A conformal image of the disc, of degree 7

The region is the image of |z| < 1 under f = z + z²/2 + z³/6 + z⁴/8 + z⁵/20 + z⁶/24 + z⁷/28. Bound the lowest eigenvalue λ of the continuum −∇² with a hard wall.

Bounds are rounded outwards (lower ones down, upper ones up). Gaps and percentages come from the printed bounds.

Here f′ = 1 + z + z²/2 + z³/2 + z⁴/4 + z⁵/4 + z⁶/4. As (1 − z)f′ = 1 − z²/2 − z⁴/4 − z⁷/4 has a positive real part, f is close-to-convex and so one-to-one (Kaplan). Pulled back to the disc, with z = r exp(iθ), the problem is −∇²ψ = λ|f′|²ψ. The area is π(1 + 1/2 + 1/12 + 1/16 + 1/80 + 1/96 + 1/112) ≤ 1.67768π, so with j = 2.4048255…, Faber–Krahn gives λ ≥ j²/1.67768 ≥ 3.447. The trial state 1 − r² gives λ ≤ 1/(1/6 + 1/24 + 1/240 + 1/480 + 1/3360 + 1/5376 + 1/8064) ≤ 4.648. The torsion function solves −∇²w₁ = |f′|² term by term:

source | term of w₁ | ∫source×w₁/π
1 | (1 − r²)/4 | 451/2560
r² | (1 − r⁴)/16 | 0.061187
r⁴/4 | (1 − r⁶)/144 | 0.007842
r⁶/4 | (1 − r⁸)/256 | 0.004786
r⁸/16 | (1 − r¹⁰)/1600 | 0.000807
r¹⁰/16 | (1 − r¹²)/2304 | 0.000582
r¹²/16 | (1 − r¹⁴)/3136 | 0.000440
2r × cos θ | (r − r³)/4 × cos θ | 437/7680
r³ × cos θ | (r − r⁵)/24 × cos θ | 0.014551
r⁵/2 × cos θ | (r − r⁷)/96 × cos θ | 0.004434
r⁷/4 × cos θ | (r − r⁹)/320 × cos θ | 0.001495
r⁹/8 × cos θ | (r − r¹¹)/960 × cos θ | 0.000539
r¹¹/8 × cos θ | (r − r¹³)/1344 × cos θ | 0.000407
r² × cos 2θ | (r² − r⁴)/12 × cos 2θ | 0.006244
r⁴ × cos 2θ | (r² − r⁶)/32 × cos 2θ | 0.003833
r⁶/4 × cos 2θ | (r² − r⁸)/240 × cos 2θ | 0.000650
r⁸/4 × cos 2θ | (r² − r¹⁰)/384 × cos 2θ | 0.000470
r¹⁰/8 × cos 2θ | (r² − r¹²)/1120 × cos 2θ | 0.000178
r³ × cos 3θ | (r³ − r⁵)/16 × cos 3θ | 0.002409
r⁵/2 × cos 3θ | (r³ − r⁷)/80 × cos 3θ | 0.000814
r⁷/4 × cos 3θ | (r³ − r⁹)/288 × cos 3θ | 0.000294
r⁹/4 × cos 3θ | (r³ − r¹¹)/448 × cos 3θ | 0.000222
r⁴/2 × cos 4θ | (r⁴ − r⁶)/40 × cos 4θ | 0.000413
r⁶/2 × cos 4θ | (r⁴ − r⁸)/96 × cos 4θ | 0.000299
r⁸/4 × cos 4θ | (r⁴ − r¹⁰)/336 × cos 4θ | 0.000113
r⁵/2 × cos 5θ | (r⁵ − r⁷)/48 × cos 5θ | 1/4608
r⁷/2 × cos 5θ | (r⁵ − r⁹)/112 × cos 5θ | 0.000164
r⁶/2 × cos 6θ | (r⁶ − r⁸)/56 × cos 6θ | 0.000080

The last column adds up to m₁ ≤ 0.34655. The disc with the same torsional rigidity πm₁ has a lower level (Kohler-Jobin), so λ ≥ j²/√(8m₁) ≥ 3.4732. Iterate −∇²wₙ₊₁ = |f′|²wₙ exactly, with mₙ = ∫|f′|²wₙ/π and m₀ = area/π. Then wₙ has the energy m₂ₙ₋₁/m₂ₙ, an upper bound, and the variance m₂ₙ₋₂/m₂ₙ − (m₂ₙ₋₁/m₂ₙ)². From below, Payne–Rayner's (∫ψ)² ≥ (4π/λ)∫ψ² gives λ²ⁿ⁺¹ ≥ 4/m₂ₙ, and Temple can use λ₂ ≥ 6.89, twice Faber–Krahn's bound (Krahn–Szegő).

n | m₂ₙ₋₁ | m₂ₙ | variance | Payne–Rayner | Temple | upper | Temple's gap/upper | time so far
1 | 0.3465417 | 0.09583629 | 4.43 | 3.4687 | 2.262 | 3.616 | 37% | 5 ms
2 | 0.02734895 | 0.007844323 | 0.062 | 3.4793 | 3.468 | 3.487 | 0.54% | 30 ms
3 | 0.002251995 | 0.0006466268 | 0.0021 | 3.4804 | 3.48207 | 3.48269 | 0.018% | 0.1 s

The best mixtures of the first two, three and four iterates put λ in [3.4745, 3.4832], [3.482520, 3.482542] and [3.482540, 3.482541]. Against the last upper bound, Faber–Krahn is 1.0% too low, and Kohler-Jobin 0.27%.